Four polarized electrons on a sphere around a monopole

Four polarized electrons move on a continuous sphere of radius R = 3 bohr, pierced evenly by six flux quanta (all Landau levels, no Zeeman term). In units of R and ħ²/mR², and with kinetic momenta π, H = Σ½πᵢ² + ΣV over six pairs, with V = 3/r along the chord r. E is the lowest level with L = 4.

Bounds are rounded outwards (lower ones down, upper ones up). Gaps come from the printed numbers.

Shells l = 3, 4, 5, 6, … have energies 1.5, 5.5, 10.5, 16.5, … This symmetry first occurs in the configuration (3)⁴, and has 1, 5, 10, 4, 7, 19, 4, … multiplets at kinetic energies 6, 10, 14, 15, 18, 19, 21, … So r ≤ 2 gives E ≥ 6 + 6 × 1.5 = 15.

In Legendre polynomials 1/r = ΣPₖ and r = 4/3 − (4/5)P₁ − (4/21)P₂ − (4/45)P₃ − (4/77)P₄ − … By exchange symmetry and angular momentum J, that state and the first of some other symmetries have these numbers of pairs.
pair | J | ⟨1/r⟩ = ⟨P₀⟩ + ⟨P₁⟩ + … | ⟨r⟩ | L = 4 | L = 3 | L = 2 | L = 6
(3)², antisymmetric | 1 | 1 − 11/16 + 5/16 − 1/12 + 1/132 + … = 315/572 | 119/65 | 17/14 | 9/14 | 12/7 | 3/7
(3)², antisymmetric | 3 | 1 − 3/8 − 5/72 + 1/12 − 1/132 + … = 1615/2574 | 1.6397 | 5/3 | 3 | 5/3 | 5/3
(3)², antisymmetric | 5 | 1 + 3/16 − 25/144 − 1/12 − 17/1452 + … ≈ 0.91833 | 1.2244 | 131/42 | 33/14 | 55/21 | 82/21
For L = 4, first order is 6 + 3 × (0.6687 + 1.0457 + 2.8643), so E ≤ 19.737. Bazley's V ≥ Π(ΠV⁻¹Π)⁻¹Π, with Π projecting on this configuration, puts 1/⟨r⟩ for ⟨1/r⟩, giving 6 + 3 × (0.6633 + 1.0164 + 2.5474) ≈ 18.681, but the untouched levels start at 10, so only that much is proved.

Projecting V + c on all products under a kinetic cut leaves the others above cut − 6c. For example 1/(V + 2.4) ≈ 0.207 − 0.0726P₁ − 0.0360P₂ − 0.0212P₃ − … Against Rayleigh–Ritz there, relative to the Coulomb shift 13.3:
cut | multiplets | c | lower | upper | gap | time
14 | 6 | 0 | 14.000 | 19.447 | 41% | 20 ms
18 | 20 | 0 | 18.000 | 19.350 | 10% | 0.11 s
23 | 52 | 0.6 | 19.261 | 19.326 | 0.49% | 0.29 s
28 | 110 | 1.4 | 19.282 | 19.316 | 0.26% | 0.75 s
34 | 224 | 2.4 | 19.292 | 19.313 | 0.16% | 10 s (with set-up for all rows)
At the last cut c = 0 would give 19.284. Altogether 19.292 ≤ E ≤ 19.313. In the trial state's main configurations, the projected (and trial) state has weight 0.934 (0.931) in (3)⁴, 0.055 (0.057) in (3)³(4), 0.008 (0.009) in (3)²(4)², 0.001 (0.002) in (3)³(5) and 0.001 (0.001) in (3)²(4)(5), and its pairs average P₁ ≈ −0.193 (−0.194), P₂ ≈ −0.077 (−0.078) and P₃ ≈ −0.014 (−0.015).

The same method encloses those other symmetries' lowest levels.
symmetry | first in | first order | lowest level | against E
L = 3 | (3)⁴ | 6 + 3 × (0.3540 + 1.8823 + 2.1646) ≈ 19.203 | [18.861, 18.888] | 0.404 to 0.452 below
L = 2 | (3)⁴ | 6 + 3 × (0.9441 + 1.0457 + 2.4052) ≈ 19.185 | [18.925, 18.959] | 0.333 to 0.388 below
L = 6 | (3)⁴ | 6 + 3 × (0.2360 + 1.0457 + 3.5859) ≈ 20.603 | [19.961, 20.002] | 0.648 to 0.710 above